Closed-form bounds for an acyclic C₁₄H₁₆ non-Kekulé diradical in the Hubbard model

The molecule is C₁₄H₁₆, with the SMILES [CH2]C=C(C=C)C=C(C([CH2])=C)C(=C)C=C. Its 14 carbons, numbered in that order, have one π orbital each, and the 13 bonds are 1–2–3–4–5, 6–7–8–9, 11–12, 13–14, 3–6, 7–11, 8–10 and 11–13. The Hamiltonian is H = −t Σ hᵢⱼ + U Σ nᵢ↑nᵢ↓, where hᵢⱼ = Σσ (c†ᵢσ cⱼσ + h.c.) hops along a bond. Here t = 1 and U = 6, so energies are in units of t.

We bracket E₀, the lowest energy of this finite lattice model with 14 π electrons, from the bond graph and its spectrum. Working figures are rounded, while bounds come from interval arithmetic.

Bounds are rounded outwards (lower ones down, upper ones up), and working figures to the nearest. Gaps and percentages come from the printed bounds.

The graph is bipartite, with the eight atoms 1, 3, 5, 7, 9, 10, 12 and 13 on one sublattice and six on the other, so by Lieb's theorem the ground state has spin 1. Its adjacency matrix A has two zero eigenvalues, and the others are ±x, where y = x² solves y⁶ − 13y⁵ + 62y⁴ − 136y³ + 142y² − 67y + 11 = 0. So x = 2.2528, 1.8661, 1.5245, 1, 0.8782 and 0.5893. Dropping the repulsion gives E₀ ≥ −2Σx ≥ −16.222.

At half filling the repulsion equals 3Σ(nᵢ − 1)². Shared equally among each atom's bonds, it leaves 13 dimers, whose lowest states are singlets at w/2 − √(w²/4 + 4), with w the mean of 6/degree over the two ends.

degrees | bonds | w | energy ≥
1 and 2 | 3 | 9/2 | −0.7604
1 and 3 | 3 | 4 | −0.8285
2 and 3 | 5 | 5/2 | −1.1085
3 and 3 | 2 | 2 | −1.2361

These add up to −12.7814. Give each atom all of its repulsion and half of each hop. Its d neighbours act as one orbital with hopping √d/2, so that star's lowest energy is 1.5 − √(2.25 + d). With six of degree 1, four of degree 2 and four of degree 3, E₀ ≥ −6×0.3028 − 4×0.5616 − 4×0.7913 = −7.2284.

Langer and Mattis's bound splits H − 21 by spin, into two copies of Tσ + 1.5Σsᵢ(nᵢσ − ½), where Tσ is one spin's hopping and sᵢ = 2nᵢ,−σ − 1 = ±1 is conserved. With s the diagonal matrix of those signs, each is at least −½tr√(A² + 2.25 − 1.5(As + sA)). Changing sign on one sublattice reverses only the last term, so by concavity it can be dropped:
E₀ ≥ 21 − tr√(A² + 2.25) ≈ 21 − 2(2.7065 + 2.3942 + 2.1387 + 1.8028 + 1.7382 + 1.6116) − 2×1.5 = −6.7840, and the certified bound is E₀ ≥ −6.784.

For upper bounds, let the two spins fill the negative levels of −A with opposite staggered potentials ±Δ. At Δ = 2.7, with ω = √(x² + Δ²), each eigenvalue ±x contributes −x²/ω to the hopping energy and Δ/ω to the total staggered moment.

x | eigenvalues | ω | x²/ω | Δ/ω
2.2528 | 2 | 3.5164 | 1.4433 | 0.7678
1.8661 | 2 | 3.2821 | 1.0610 | 0.8226
1.5245 | 2 | 3.1007 | 0.7495 | 0.8708
1.0000 | 2 | 2.8792 | 0.3473 | 0.9378
0.8782 | 2 | 2.8392 | 0.2716 | 0.9510
0.5893 | 2 | 2.7636 | 0.1257 | 0.9770
0.0000 | 2 | 2.7000 | 0.0000 | 1.0000

The hopping energy is −7.9968, and the moment per atom is m = 0.90386. Each atom's double occupancy is (1 − mᵢ²)/4, and uneven moments only lower the total, so this spin-density wave's repulsion is at most 21(1 − m²) ≈ 3.8438, and E₀ ≤ −4.152. A self-consistent unrestricted determinant reaches −4.186, with |n↑ − n↓| = 0.95 (9, 10, 12), 0.94 (1, 5, 14), 0.90 (6), 0.89 (2, 4, 13), 0.85 (7) and 0.84 (3, 8, 11) on the atoms in brackets.

A product of singlets puts the two-electron ground state on 2–3, 4–5, 6–7, 8–10, 11–12 and 13–14 (3 − √13 = −0.6056 each), and leaves one electron on each of atoms 1 and 9. The other seven bonds average to zero, so E₀ ≤ −3.633.

With the unrestricted determinant, −6.784 ≤ E₀ ≤ −4.186, a gap of 62% of that state's binding energy from separate atoms. Redoing the closed-form constructions at other U gives:

U | E₀ ≥ | ≤ spin-density wave | ≤ product of singlets | gap to the best of these
0.5 | −14.807 | −14.515 | −10.593 | 2.0%
1 | −13.557 | −12.837 | −9.369 | 5.6%
2 | −11.491 | −9.742 | −7.416 | 18%
4 | −8.622 | −5.936 | −4.970 | 45%
8 | −5.537 | −3.171 | −2.832 | 75%
16 | −3.094 | −1.614 | −1.477 | 92%